³⁵S in Elliott's model with pairing: Casimir bounds

³⁵S is modelled as eight protons and eleven neutrons in the sd shell, a finite basis of six oscillator orbitals, outside ¹⁶O. In MeV,
H = −0.05 Q·Q − 0.2 P,
where Q = Σ √(16π/5) r²Y₂ is Elliott's quadrupole operator within the shell (oscillator length 1), and P is isovector pairing, which has the eigenvalue 6 on one fully coherent L = S = 0 pair. Bound the ground-state energy E.

After allowing for any numerical error, bounds are rounded outwards (lower ones down, upper ones up). Gaps come from the printed numbers.

E is at least the sum of the terms' separate minima, which group theory bounds. Q·Q = 4C − 3L(L + 1) ≤ 4C, with the SU(3) Casimir C = λ² + μ² + λμ + 3λ + 3μ. The orbital symmetry is a Young diagram of 19 boxes, with at most four columns (for the four spin–isospin states), the first two holding at least 11. Its greatest C comes from giving its rows to orbitals (n_z, n_x, n_y) in an extreme order, with λ = Σ(n_z − n_x) and μ = Σ(n_x − n_y). For [4 4 4 4 2 1],
4·(2,0,0) + 4·(1,1,0) + 4·(1,0,1) + 4·(0,2,0) + 2·(0,1,1) + (0,0,2) = (16, 14, 8), so (λ, μ) = (2, 6) and C = 76.
The five diagrams are:
diagram | quanta | (λ, μ) | C | −0.2 C
[4 4 4 4 2 1] | (16, 14, 8) | (2, 6) | 76 | −15.2
[4 4 4 3 3 1] | 4·(2,0,0) + 4·(1,1,0) + 4·(0,2,0) + 3·(1,0,1) + 3·(0,1,1) + (0,0,2) = (15, 15, 8) | (0, 7) | 70 | −14
[4 4 4 3 2 2] | 4·(2,0,0) + 4·(1,1,0) + 4·(0,2,0) + 3·(1,0,1) + 2·(0,1,1) + 2·(0,0,2) = (15, 14, 9) | (1, 5) | 49 | −9.8
[4 4 3 3 3 2] | 4·(2,0,0) + 4·(1,1,0) + 3·(1,0,1) + 3·(0,2,0) + 3·(0,1,1) + 2·(0,0,2) = (15, 13, 10) | (2, 3) | 34 | −6.8
[4 3 3 3 3 3] | 4·(2,0,0) + 3·(1,1,0) + 3·(1,0,1) + 3·(0,2,0) + 3·(0,1,1) + 3·(0,0,2) = (14, 12, 12) | (2, 0) | 10 | −2

The SO(5) quasi-spin Casimir gives P = (19 − v)(11 − v)/8 + [t(t + 1) − T(T + 1)]/2, when v nucleons of isospin t are unpaired. For T ≥ 3/2, its greatest values are 21 at (v, t, T) = (1, 1/2, 3/2), 37/2 at (1, 1/2, 5/2), 16 at (3, 3/2, 3/2), 29/2 at (3, 1/2, 3/2) and 27/2 at (3, 3/2, 5/2). Together, E ≥ −15.2 − 0.2·21 = −19.4 MeV.

The density-matrix conditions DQG (⟨O†O⟩ ≥ 0 for O quadratic in the nucleon operators) and T1, T2 (⟨O†O + OO†⟩ ≥ 0 for cubic O), averaged over isospin with ⟨T²⟩ ≥ 15/4, treat the terms together. The caps Q·Q ≤ 304 and P ≤ 21 can be added to them. Gaps to the best upper bound are shares of the quadrupole energy's cap, 15.2 MeV, and the relaxations' means are uncertified.
method | bound | gap | ⟨Q·Q⟩ | ⟨P⟩ | time
separate minima | ≥ −19.40 | 5.6% | – | – | –
DQG | ≥ −22.82 | 28% | 364.76 | 22.89 | 60 ms
DQG, caps | ≥ −19.40 | 5.6% | 304.00 | 21.00 | 50 ms
DQG, T1, T2 | ≥ −21.93 | 22% | 355.93 | 20.63 | 0.7 s
DQG, T1, T2, caps | ≥ −19.40 | 5.6% | 304.00 | 21.00 | 0.6 s
Hartree–Fock | ≤ −15.49 | – | 257.88 | 12.99 | 0.1 s
diagonalization | ≤ −18.55 | – | 302.06 | 17.26 | 0.2 s

The DQG optimum exceeds Q·Q's cap by 60.76 and P's cap by 1.89. Adding one cap alone raises its bound to −20.06 for Q·Q and −22.67 for P. With T1 and T2, the optimum exceeds Q·Q's cap by 51.93. Bounding only the mean of T² admits states of lower isospin, for which these caps needn't hold. In the best trial state, the terms fall short of their caps by 0.05·(304 − 302.06) ≈ 0.10 MeV (Q·Q) and 0.2·(21 − 17.26) ≈ 0.75 MeV (P). In all, −19.40 ≤ E ≤ −18.55 MeV. Any other diagram raises the separate minima by at least 1.2, and E is at most 0.85 above them, so the ground state has weight at least 1 − 0.85/1.2 ≥ 0.29 in [4 4 4 4 2 1].